Electrons at fillings 2/9, 4/11 and 4/5 of the n = 1 Landau level, with softened Coulomb repulsion

Spin-polarized electrons on the infinite plane are confined to the n = 1 Landau level, with ν particles per flux quantum. Lengths are in magnetic lengths ℓ, and energies in e²/ℓ. The Coulomb law is softened over a length 1.5. The pair potential is v(r) = 1/√(r² + 2.25), with transform v̂(k) = 2π exp(−1.5k)/k. The level's form factor is F = 1 − (1/2)x, with x = k². We bound ε, the least interaction energy per particle less the uniform mean field, in this projected model.

Bounds are rounded outwards: lower ones and their terms down, and upper ones (the trial states' energies) up. Gaps and percentages come from the printed numbers.

The guiding centres Rⱼ have a structure factor s = ⟨|Σⱼ exp(ik·Rⱼ)|²⟩/N ≥ 0, averaged over angles and without the mean density's peak. Write x = k² and [f] = ∫s f exp(−x/2) dx. A particle has on average aₘ = 2ν − 2(−1)ᵐ + [Lₘ] ≥ 0 partners of relative angular momentum m, with Laguerre's Lₘ(x). The statistics make aₘ = 0 for even m. Pairs of holes can't be negative in number either, so aₘ ≥ 8 − 4/ν for odd m. With U = (1 − (1/2)x)² v̂/(4π), ε = ε₀ + [U]/2, where ε₀ = −½∫U exp(−x/2) dx = −0.200617, rounded down. Since s ≥ 0, any W ≤ U has [W] ≤ [U]. A certificate is a W whose moment the constraints bound from below. Interval arithmetic proves each inequality for all x > 0.

Those are the pair constraints. For three-fermion operators O, ⟨O†O + OO†⟩ ≥ 0 gives matrix conditions on the same unknowns. T2 is for a pair with odd m and a hole with angular momentum j about it, up to some m + j. Its diagonal is aₘ/4 + [ψ] ≥ 1, where ψ = 2(i!/(i + l)!) xˡ Lᵢ⁽ˡ⁾(x)² exp(−x/2), i = min(m, j) and l = |m − j|. T1 is for three particles, up to some total angular momentum, and starts with 3a₁ + a₃ ≥ 16 − 16/(3ν).

ν = 2/9.
W = 0.0248L₀ + 0.0143L₁ + 0.0108L₂ + 0.006L₃ + 0.0024L₄ + 0.0007L₅ = 0.059 − 0.067x + 0.0502x²/2 − 0.0226x³/6 + 0.0059x⁴/24 − 0.0007x⁵/120 ≤ U

x | 0.5 | 1 | 1.7 | 4 | 6 | 10 | 14.3
U | 0.1377 | 0.0279 | 0.0012 | 0.0124 | 0.0207 | 0.0220 | 0.0172
W | 0.0313 | 0.0136 | 0.0011 | 0.0085 | 0.0202 | 0.0073 | 0.0107

So [W] = 0.034 − 0.118ν + 0.0143a₁ + 0.006a₃ + 0.0007a₅, and ε ≥ −0.20062 + 0.00388 = −0.19674.

ν = 4/11.
W = 0.00246L₀ + 0.00228L₂ + 0.00127L₃ + 0.00033L₄ + 0.00004L₅ = 0.00638 − 0.00989x + 0.00847x²/2 − 0.00299x³/6 + 0.00053x⁴/24 − 0.00004x⁵/120 ≤ U

x | 0.5 | 1 | 2.1 | 4 | 8.4 | 15 | 25
U | 0.1377 | 0.0279 | 0.0001 | 0.0124 | 0.0229 | 0.0164 | 0.0073
W | 0.0024 | 0.0002 | 0.0001 | 0.0080 | 0.0228 | −0.0061 | −0.0094

So [W] = 0.00752 − 0.01276ν + 0.00127a₃ + 0.00004a₅, and ε ≥ −0.20062 + 0.00144 = −0.19918.

ν = 4/5.
W = 0.0324L₀ + 0.0196L₁ + 0.0141L₂ + 0.0079L₃ + 0.0033L₄ + 0.0011L₅ = 0.0784 − 0.0902x + 0.0686x²/2 − 0.0321x³/6 + 0.0088x⁴/24 − 0.0011x⁵/120 ≤ U

x | 0.5 | 1 | 1.5 | 2 | 4 | 5.7 | 10 | 13.8
U | 0.1377 | 0.0279 | 0.0041 | 0 | 0.0124 | 0.0200 | 0.0220 | 0.0178
W | 0.0412 | 0.0175 | 0.0040 | −0.0020 | 0.0085 | 0.0198 | 0.0064 | 0.0158

So [W] = 0.00276 + 0.0196(a₁ − 3) + 0.0079(a₃ − 3) + 0.0011(a₅ − 3), and ε ≥ −0.200617 + 0.001380 = −0.199237.

Upper bounds come from Hartree–Fock states. Uniform occupation gives νε₀, and each density wave adds its direct energy less its exchange.

State | ν = 2/9 | ν = 4/11 | ν = 4/5
uniform occupation | −0.0445 | −0.0729 | −0.16049
stripes | −0.1650 (period 5.7) | −0.1772 (period 5.3) | −0.19097 (period 5.9)
triangular Wigner crystal | −0.1837 | −0.1844 | −0.19616 (of holes)
triangular crystal of 2-particle bubbles | −0.1668 | −0.1841 | −0.19060 (of holes)
triangular crystal of 3-particle bubbles | – | −0.1747 | –

Optimized lower bounds follow, first from the pair constraints up to a given m, and last with one group of them left out.

Constraints | ν = 2/9 | ν = 4/11 | ν = 4/5 | Time
s ≥ 0 alone | −0.2007 | −0.2007 | −0.20062 | –
m ≤ 1 | −0.2007 | −0.2007 | −0.20062 | 0.06 s
m ≤ 3 | −0.1984 | −0.1994 | −0.19991 | 0.08 s
m ≤ 5 | −0.1966 | −0.1992 | −0.19923 | 0.06 s
m ≤ 7 | −0.1964 | −0.1991 | −0.19906 | 0.1 s
m ≤ 11 | −0.1963 | −0.1990 | −0.19906 | 0.09 s
m ≤ 15 | −0.1962 | −0.1990 | −0.19903 | 0.1 s
m ≤ 19 | −0.1961 | −0.1990 | −0.19900 | 0.1 s
pairs and T1 to 15 | −0.1961 | −0.1990 | −0.19900 | 0.3 s
pairs and T2 to 4 | −0.1961 | −0.1988 | −0.19900 | 0.2 s
pairs and T2 to 10 | −0.1958 | −0.1977 | −0.19894 | 0.5 s
pairs and T1 to 15 and T2 to 16 | −0.1945 | −0.1963 | −0.19876 | 1.8 s
m ≤ 19 without the statistics' zeros | −0.1962 | −0.1992 | −0.19902 | –
m ≤ 19 without aₘ ≥ 0 | −0.1995 | −0.1997 | −0.19900 | –
m ≤ 19 without hole pairs | – | – | −0.20032 | –

With gaps relative to the best trial state's gain over uniform occupation:
At ν = 2/9, −0.1945 ≤ ε ≤ −0.1837 (7.8%); T1 and T2 close 13% of the gap that pairs leave.
At ν = 4/11, −0.1963 ≤ ε ≤ −0.1844 (11%); T1 and T2 close 18% of the gap that pairs leave.
At ν = 4/5, −0.19876 ≤ ε ≤ −0.19616 (7.3%); T1 and T2 close 8.5% of the gap that pairs leave.

The first amplitudes at the relaxations' optima are uncertified, and 0 means under 0.0005.

m | 1 | 3 | 5 | 7
pseudopotential Vₘ | 0.320 | 0.256 | 0.212 | 0.183
ν = 2/9: aₘ with pair constraints | 0 | 0 | 0 | 3.39
with T1 and T2 | 0 | 0 | 1.20 | 0.77
in the best trial state | 0.03 | 0.31 | 1.03 | 1.64
ν = 4/11: aₘ with pair constraints | 0.50 | 0 | 3.66 | 3.53
with T1 and T2 | 0.48 | 1.01 | 2.22 | 1.04
in the best trial state | 0.41 | 1.70 | 2.13 | 1.38
ν = 4/5: aₘ with pair constraints | 3.00 | 3.00 | 3.00 | 3.21
with T1 and T2 | 3.00 | 3.00 | 3.09 | 3.26
in the best trial state | 3.00 | 3.04 | 3.18 | 3.35